Weighted clusters for the spin-1 Heisenberg model on a modulated simple cubic lattice, J = (−0.6, 0.5, 0.3, 1)

Spins 1 sit on an infinite simple cubic lattice with a periodic pattern of couplings. Its 3D cell has six sites (A1 to A6), and A3(0,−1,0) is A3 shifted by (0,−1,0) cells. Each cell's 18 bonds form four symmetry classes:
class 1, J₁ = −0.6: A1–A2, A3–A4, A5–A6 (making dimers)
class 2, J₂ = 0.5: A1–A3(0,−1,0), A2–A5(1,−1,0), A4–A6(1,0,−1) (making dimers)
class 3, J₃ = 0.3: A1–A2(1,0,0), A1–A2(1,−1,0), A3–A4(0,−1,0), A3–A4(1,−1,0), A5–A6(−1,0,0), A5–A6(0,−1,0) (making chains)
class 4, J₄ = 1: A1–A3, A1–A3(1,−1,0), A2–A5, A2–A5(1,0,0), A4–A6(0,0,−1), A4–A6(0,1,−1) (making chains)
H = Σ J Sᵢ·Sⱼ counts each bond once, with ħ = 1. Bound the ground-state energy per site, e.

Bounds are rounded outwards (lower ones down, upper ones up). Unless stated otherwise, gaps and percentages come from the printed numbers.

Let c₁, c₂, c₃, c₄ be the means of ⟨S·S⟩ over each class. Then e = −0.3 c₁ + 0.25 c₂ + 0.3 c₃ + c₄. Adding angular momenta shows −c₁ ≥ −1 on a bond, c₂ + 2c₄ ≥ −4 on a three-arm star (A1, A3, A3(0,−1,0), A3(1,−1,0)), c₃ + 2c₄ ≥ −4 on a three-arm star (A1, A3, A2(1,0,0), A3(1,−1,0)) and 2c₃ + 2c₄ ≥ −5 on a four-arm star (A1, A3, A2(1,0,0), A2(1,−1,0), A3(1,−1,0)). Multiplying by 0.3, 0.25, 0.2 and 0.05 and summing gives e ≥ −2.3500.

Any state bounds e from above. These repeat a unit along the given cell vectors, perhaps with commuting or disjoint gates on top, so that interval arithmetic can evaluate them on the infinite lattice.
optimized unit | repeated by | e ≤
six unentangled spins | (1,0,0) (0,1,0) (0,0,1) | −1.25 + 10⁻⁶
six spins with 18 commuting gates exp(−iθSᶻSᶻ), one a bond, in local axes | (1,0,0) (0,1,0) (0,0,1) | −1.5376
three 8-site clusters | (2,−1,0) (1,−1,−1) (0,2,0) | −1.4715
three 8-site clusters joined by four 3-site and two 2-site gates | (2,0,0) (1,0,−1) (1,−2,0) | −1.5230

For Anderson's cluster bound, spread one cell's total couplings, −1.8 for c₁, 1.5 for c₂, 1.8 for c₃ and 6 for c₄, over the matching terms in a cluster, to make an operator W. Averaged over its symmetry copies, ⟨W⟩ = 6e in the ground state, so e ≥ λ/6 for its lowest eigenvalue λ. The weights can be tuned, and other terms added with weights that cancel over equivalent places, since neither changes that average. These are five of 38 clusters tried with tuned weights, each the best trade-off of bound and simplicity in its size range, except IV, picked as a weaker contrast:
I, a square with one of its 16 neighbours: A1, A2, A5(1,0,0), A2(1,0,0), A2(0,1,0)
II, a square with two of its 16 neighbours: A1, A2, A1(−1,0,0), A3(0,−1,0), A1(0,−1,0), A2(0,−1,0)
III, a hexagon with two of its 20 neighbours: A1, A2, A5(1,0,0), A2(0,1,0), A1(0,1,0), A3, A2(1,0,0), A1(−1,1,0)
IV, a class-2 bond with six of its ten neighbours: A1, A3(0,−1,0), A1(0,−1,0), A3(1,−1,0), A2(1,−1,0), A4(1,−2,0), A2, A4(0,−1,0)
V, a hexagon with four of its 20 neighbours: A1, A2, A5(1,0,0), A2(0,1,0), A1(0,1,0), A3, A2(1,0,0), A1(−1,1,0), A3(0,−1,0), A5(1,−1,0)

The table has certified lower bounds on e, with the number of free weights in brackets. The gap is from a row's best bound to the best trial state's energy, relative to that energy's magnitude, 1.5376.
cluster | sites | bonds by class | equal weights | tuned weights | added pair terms | added four-site terms | gap | seconds
I | 5 | 1+1+1+2 | −1.9879 | −1.9867 (1) | −1.9774 (2) | none free | 29% | <0.1
II | 6 | 2+1+2+2 | −1.9311 | −1.9137 (3) | −1.9010 (10) | none free | 24% | 0.1
III | 8 | 2+2+4+4 | −1.8945 | −1.8766 (3) | −1.8705 (6) | none free | 22% | 0.6
IV | 8 | 2+1+4+2 | −2.4714 | −2.4704 (1) | −2.4679 (4) | none free | 61% | 0.4
V | 10 | 2+4+4+4 | −1.9521 | −1.8760 (4) | −1.8562 (14) | not run | 21% | 22
On V, tuned weights close 18% of the gap from −1.9521 and added pair terms 4.8%. The 6 sites of II beat the 8 of IV by 0.5669.

Number the sites of III from 1 to 8. Each row's terms share its weight evenly.
for | terms | equal weight | mean in a ground state of that W | tuned weight
c₁ | 1–2 | −0.9 | 0.062 | −1.2
c₁ | 4–5 | −0.9 | 0.497 | −0.6
c₂ | 3–4, 5–6 | 1.5 | −0.885 | 1.5
c₃ | 1–7, 2–8 | 0.9 | −0.883 | 1.1
c₃ | 4–8, 5–7 | 0.9 | −0.801 | 0.7
c₄ | 1–6, 2–3 | 3 | −1.442 | 2.6
c₄ | 3–7, 6–8 | 3 | −1.231 | 3.4
Equal weights let c₄ be −1.442 on 1–6 but −1.231 on the equivalent 3–7. Tuning gives these two terms the weights 1.3 and 1.7, and both means become −1.297 in a mixture of the tuned W's lowest states. For total Sᶻ = 0, 1, 2, 3, 4, W's lowest levels are −11.2596, −11.2596, −11.2596, −11.1138, −10.5392, and no other sector goes below the least of them. With these rounded weights, interval Cholesky factorization proves W ≥ −11.2596, so e ≥ −1.8766.

That optimum still tells apart operators that the lattice makes equivalent. Added terms equalize the sets (a), (b) and (c) in turn.
set | added terms | mean just before its turn | weight
(a) | (S·S)² on 1–6, 2–3 | 2.290 | 0.5
(a) | (S·S)² on 3–7, 6–8 | 2.171 | −0.5
(b) | (S·S)² on 1–7, 2–8 | 1.785 | 0.1
(b) | (S·S)² on 4–8, 5–7 | 1.721 | −0.1
(c) | (S·S)² on 1–2 | 1.208 | 0.2
(c) | (S·S)² on 4–5 | 1.166 | −0.2
The seven earlier weights are now −1.1, −0.7, 1.5, 1.2, 0.6, 3.4, 2.6. With this rounding, W ≥ −11.2237, so e ≥ −1.8707, a gain of 0.0059. With unrounded weights, the three steps bring 76%, 14% and 10% of the gain. The table's −1.8705 comes from a separate certificate, with the weights tuned to seven decimals.

The best lower bound is the table's entry for V with added pair terms, whose certificate isn't printed. So −1.8562 ≤ e ≤ −1.5376, which is 0.2876 to 0.6062 below the unentangled state's −1.25.
uncertified mean | optimum of cluster V | best trial state | difference × coefficient in e
c₁ | 0.1232 | −0.6293 | 0.2258
c₂ | −0.9567 | −0.9693 | −0.0032
c₃ | −0.7706 | −0.8930 | −0.0367
c₄ | −1.3489 | −1.2163 | 0.1326
The last column adds up to 0.3185, which differs from cluster V's gap of 0.3186 owing to rounding.

Retuning cluster III, without added terms, at other values of J₂ gives these bounds, beside its uncertified means:
J₂ | e ≥ | c₁ | c₂ | c₃ | c₄
−0.1 | −1.6927 | 0.38 | 0.04 | −0.66 | −1.38
0.1 | −1.7123 | 0.27 | −0.57 | −0.85 | −1.35
0.3 | −1.7834 | 0.23 | −0.84 | −0.87 | −1.33
0.7 | −1.9855 | 0.20 | −1.15 | −0.86 | −1.27
0.9 | −2.1061 | 0.18 | −1.26 | −0.84 | −1.23
1.3 | −2.3732 | 0.15 | −1.41 | −0.80 | −1.17
Used as a trial state at another J₂, the original ground state has energy e + (0.5 c₂)(J₂ − 0.5), which can't be below that row's bound. Since e ≤ −1.5376, J₂ = −0.1 gives c₂ ≤ (−1.6927 + 1.5376)/(−0.3) ≤ 0.517.